The magnetization curve of the spin-(3/2, ½, ½) Heisenberg chain with pendant triangles

Each cell n ∈ ℤ has spins aₙ, bₙ and cₙ of lengths 3/2, ½ and ½ (ħ = 1), and

H = H₀ − h Sᶻ_total, with H₀ = Σₙ [aₙ·aₙ₊₁ + 2 (aₙ·bₙ + aₙ·cₙ) + bₙ·cₙ].

Bound M, the ground state's Sᶻ per cell, for h ≥ 0.

Bounds on energies, M and h are rounded outwards (lower ones down, upper ones up). Widths come from the printed bounds.

Let e(h) be the ground-state energy per cell. At h = 6, the translates of

K = a₁·a₂ + 2 a₁·b₁ + 2 a₁·c₁ + b₁·c₁ − 4.25 aᶻ₁ − 1.75 aᶻ₂ − 6 bᶻ₁ − 6 cᶻ₁

add up to H. The lowest sectors of K begin at −10.810 for total Sᶻ = 1 (12 states), −11.581 for 2 (8), −11.190 for 3 (4) and −9.5 for 4 (1). So e(6) ≥ −11.581.

Below, L ≤ e comes in the same way from clusters of up to seven spins, with the best added operator that cancels between translates. These are separate certificates, which are not printed, and L(6) = −11.182 improves on the bound from K. A matrix-product state with ⟨H₀⟩ ≤ ε and magnetization m (both rounded safely) gives e ≤ U = ε − hm, rounded up. Reversing all spins shows that M ≥ 0 for h > 0. A ground state at h is a trial state at h′, so (h′ − h)M ≤ U(h) − L(h′), and the best h′ on each side gives the last column. A cluster certificate proves M = 2.5 for h > 9.001.

h | ε | m | U | L | proved M
0 | −6.5177 | 0 | −6.5177 | −6.732 | within ±0.25
0.75 | −6.4653 | 0.1191 | −6.5546 | −6.754 | 0 to 0.43
1.5 | −6.2412 | 0.3161 | −6.7153 | −6.88 | 0 to 0.64
2.25 | −5.8319 | 0.5342 | −7.0338 | −7.194 | 0.20 to 0.86
3 | −5.2608 | 0.7519 | −7.5165 | −7.678 | 0.43 to 1.08
3.75 | −4.5445 | 0.9642 | −8.1602 | −8.321 | 0.64 to 1.29
4.5 | −3.6882 | 1.1719 | −8.9617 | −9.132 | 0.85 to 1.49
5.25 | −2.6895 | 1.3767 | −9.9171 | −10.082 | 1.06 to 1.69
6 | −1.5477 | 1.5797 | −11.0259 | −11.182 | 1.26 to 1.86
6.75 | −0.2556 | 1.7824 | −12.2868 | −12.448 | 1.47 to 2.03
7.5 | 1.1963 | 1.9862 | −13.7002 | −13.809 | 1.67 to 2.20
8.25 | 2.8233 | 2.1928 | −15.2673 | −15.388 | 1.94 to 2.32
9 | 5.50001 | 2.5 | −16.99999 | −17.00001 | 2.14 to 2.5
9.75 | 5.5 | 2.5 | −18.875 | −18.875 | 2.5

The trial magnetization rises at every step of this grid until it saturates.

At h = 4.5, the rows 3 and 6 give (−7.678 + 8.9617)/1.5 ≤ M ≤ (−8.9617 + 11.182)/1.5. That interval depends on the cluster (a run of sites in the order a₁, b₁, c₁, a₂, …) as follows. The row a₁…a₂ beats the −11.581 of K on the same cluster, because K has only simple weights and no other added operator.

best of up to three clusters of each length, by the sum of both L | L(3) | L(6) | M(4.5) | width, as a part of saturation | time
a₁…a₂ | −8.228 | −11.538 | 0.48 to 1.72 | 50% | 0.2 s
a₁…b₂ | −8.157 | −11.518 | 0.53 to 1.71 | 47% | 0.3 s
a₁…c₂ | −8.036 | −11.492 | 0.61 to 1.69 | 43% | 0.4 s
a₁…a₃ | −7.678 | −11.182 | 0.85 to 1.49 | 26% | 7 s

The rounded table can't prove an exactly flat plateau, but it limits how wide one can be. A state of magnetization M has ⟨H₀⟩ ≥ L + hM for every row of the first table. To be a ground state it must lie at or below every trial energy, which is possible only between the fields listed here for chosen values of M.

M | ⟨H₀⟩ ≥ | lowest h | highest h
1/2 | −6.069 | (−6.069 + 6.4653)/(0.5 − 0.1191) ≥ 1.04 | (−5.2608 + 6.069)/(0.7519 − 0.5) ≤ 3.21
3/2 | −2.182 | (−2.182 + 3.6882)/(1.5 − 1.1719) ≥ 4.59 | (−0.2556 + 2.182)/(1.7824 − 1.5) ≤ 6.83